Certified bond orders and spin densities of 2,7-naphthoquinodimethane in the Pariser–Parr–Pople model

The molecule is C₁₂H₁₀, with the SMILES [CH2]c1ccc2ccc([CH2])cc2c1. Its 12 carbons, numbered in that order, have one π orbital each, and the 13 bonds are 1–2–…–9, 10–11–12, 2–12, 5–11 and 8–10. The Hamiltonian is H = −t Σ hᵢⱼ + U Σ nᵢ↑nᵢ↓ + Σ Vᵢⱼ(nᵢ − 1)(nⱼ − 1), where hᵢⱼ = Σσ (c†ᵢσ cⱼσ + h.c.) hops along a bond. Here t = 2.4 eV and U = 11.26 eV. The geometry is idealized as flat, with bonds of 1.4 Å, regular rings and radial bonds from the rings. The last sum has each pair of atoms once. At r Å apart, Vᵢⱼ is Ohno's form U/√(1 + (Ur/14.4)²) rounded to 0.01 eV, which at the shortest distances gives 7.59 eV at 1.40 Å, 5.25 eV at 2.425 Å and 4.68 eV at 2.80 Å.

Consider the lowest state of this finite lattice model with 12 π electrons and total spin S = Sᶻ = 1, or the equal mixture if there are several. We bound its expectation values of 12 local operators X, such as h₃₄, Sᶻ₁, n₁↑n₁↓ and S₃·S₄. A bond's order is ⟨hᵢⱼ⟩/2.

Bounds are rounded outwards (lower ones down, upper ones up, after a tiny safety margin that can shift even round values). Ratios and percentages come from the printed numbers.

The Hückel levels are ±5.660, ±4.435, ±3.394, ±2.878, ±1.837 and 0 (twice) eV, so 12 free electrons leave an open shell, with two in the two orbitals at 0 eV. A Lanczos vector of spin 1 over 627,264 determinants shows that the lowest triplet has ⟨H⟩ ≤ −26.3934 eV, against −25.0874 eV for the best determinant found, a correlation energy of 1.3060 eV. So that triplet's ⟨X⟩ lies between the least and greatest values over all moments that obey its ceiling on ⟨H⟩, make ⟨A†B⟩ a positive semidefinite matrix, and have ⟨A†Z⟩ = 0 for Z = Σnᵢ − 12 and the total Sᶻ − 1 and S⁺. They are also invariant under particle–hole conjugation and the symmetry (1↔9, 2↔8, 3↔7, 4↔6, 10↔12). A and B run over 1, cᵢσ, nᵢ, nᵢ↑nᵢ↓, cᵢ↑cᵢ↓ and the spins Sᵢ and the families below, together with adjoints, spin-rotated images and i ↔ j.

level | added | moments | ⟨H⟩ ≥ | room under the ceiling | room/correlation energy | seconds for all X
1 | nᵢ↓cᵢ↑ on the 12 atoms | 400 | −31.1767 | 4.7833 | 366% | 5.5
2 | c†ᵢσ cⱼσ′ and cᵢσ cⱼσ′ on the 13 bonds | 1053 | −28.1198 | 1.7264 | 132% | 44
3 | Sᶻᵢcⱼ↑ + S⁻ᵢcⱼ↓ on the 13 bonds | 1439 | −27.7168 | 1.3234 | 101% | 77
4 | stationarity conditions, ⟨[H, A†B]⟩ = 0, true of any eigenstate, for A and B of the form cᵢ↑ or nᵢ↓cᵢ↑ | 1561 | −27.7111 | 1.3177 | 101% | 140

Each end of each interval on ⟨X⟩ has its own verified certificate.

X | free electrons | level 1 | level 2 | level 3 | level 4 | symmetry-averaged trial state
h₁₂ | 1.296 | [−0.39, 1.98] | [0.20, 1.77] | [0.291, 1.720] | [0.498, 1.581] | 1.113
h₂₃ | 0.962 | [−0.29, 1.88] | [0.34, 1.60] | [0.405, 1.516] | [0.447, 1.502] | 0.939
h₂,₁₂ | 1.098 | [−0.26, 1.93] | [0.39, 1.69] | [0.470, 1.643] | [0.564, 1.603] | 1.134
h₃₄ | 1.503 | [−0.05, 1.99] | [0.67, 1.85] | [0.830, 1.815] | [0.835, 1.797] | 1.460
h₄₅ | 1.088 | [−0.19, 1.42] | [0.45, 1.39] | [0.527, 1.365] | [0.560, 1.361] | 1.009
h₃₄ − h₂₃ | 0.541 | [−1.58, 2.04] | [−0.72, 1.36] | [−0.532, 1.286] | [−0.521, 1.226] | 0.521
Sᶻ₁ | 0.266 | [−0.31, 0.51] | [−0.10, 0.50] | [−0.041, 0.490] | [0.020, 0.448] | 0.341
Sᶻ₂ | 0.000 | [−0.29, 0.38] | [−0.22, 0.23] | [−0.202, 0.196] | [−0.142, 0.117] | −0.064
n₁↑n₁↓ | 0.179 | [−0.01, 0.42] | [0.00, 0.26] | [0.008, 0.240] | [0.025, 0.207] | 0.097
n₁₁↑n₁₁↓ | 0.250 | [0.00, 0.49] | [0.05, 0.41] | [0.078, 0.388] | [0.079, 0.387] | 0.214
S₂·S₃ | −0.087 | [−0.67, 0.67] | [−0.45, 0.15] | [−0.374, 0.068] | [−0.371, 0.066] | −0.128
S₃·S₄ | −0.212 | [−0.70, 0.70] | [−0.56, 0.02] | [−0.511, −0.039] | [−0.506, −0.040] | −0.303

No level proves that bond 3–4 has a higher order than 2–3, that the interaction lowers ⟨n₁↑n₁↓⟩, that the interaction lowers ⟨S₃·S₄⟩ or that the spin density on atom 2 is negative, as in the trial state. Subtracting level 4's intervals of h₃₄ and h₂₃ would give [−0.667, 1.350], 1.15 times as wide as bounding the difference itself. Stationarity narrows the intervals by 1% for n₁₁↑n₁₁↓ up to 35% for Sᶻ₂.

A worse trial state raises the ceiling. At level 3 the interval for h₂₃ then grows like this:

ceiling raised by | room | interval | width/√room
0 | 1.3234 | [0.405, 1.516] | 0.97
1 | 2.3234 | [0.179, 1.656] | 0.97
4 | 5.3234 | [−0.381, 1.880] | 0.98
20 | 21.3234 | [−1.779, 2.001] | 0.82

From the first row to the third, the width goes as the room to the power 0.51, near the ½ expected if the least energy at fixed ⟨X⟩ is quadratic in ⟨X⟩.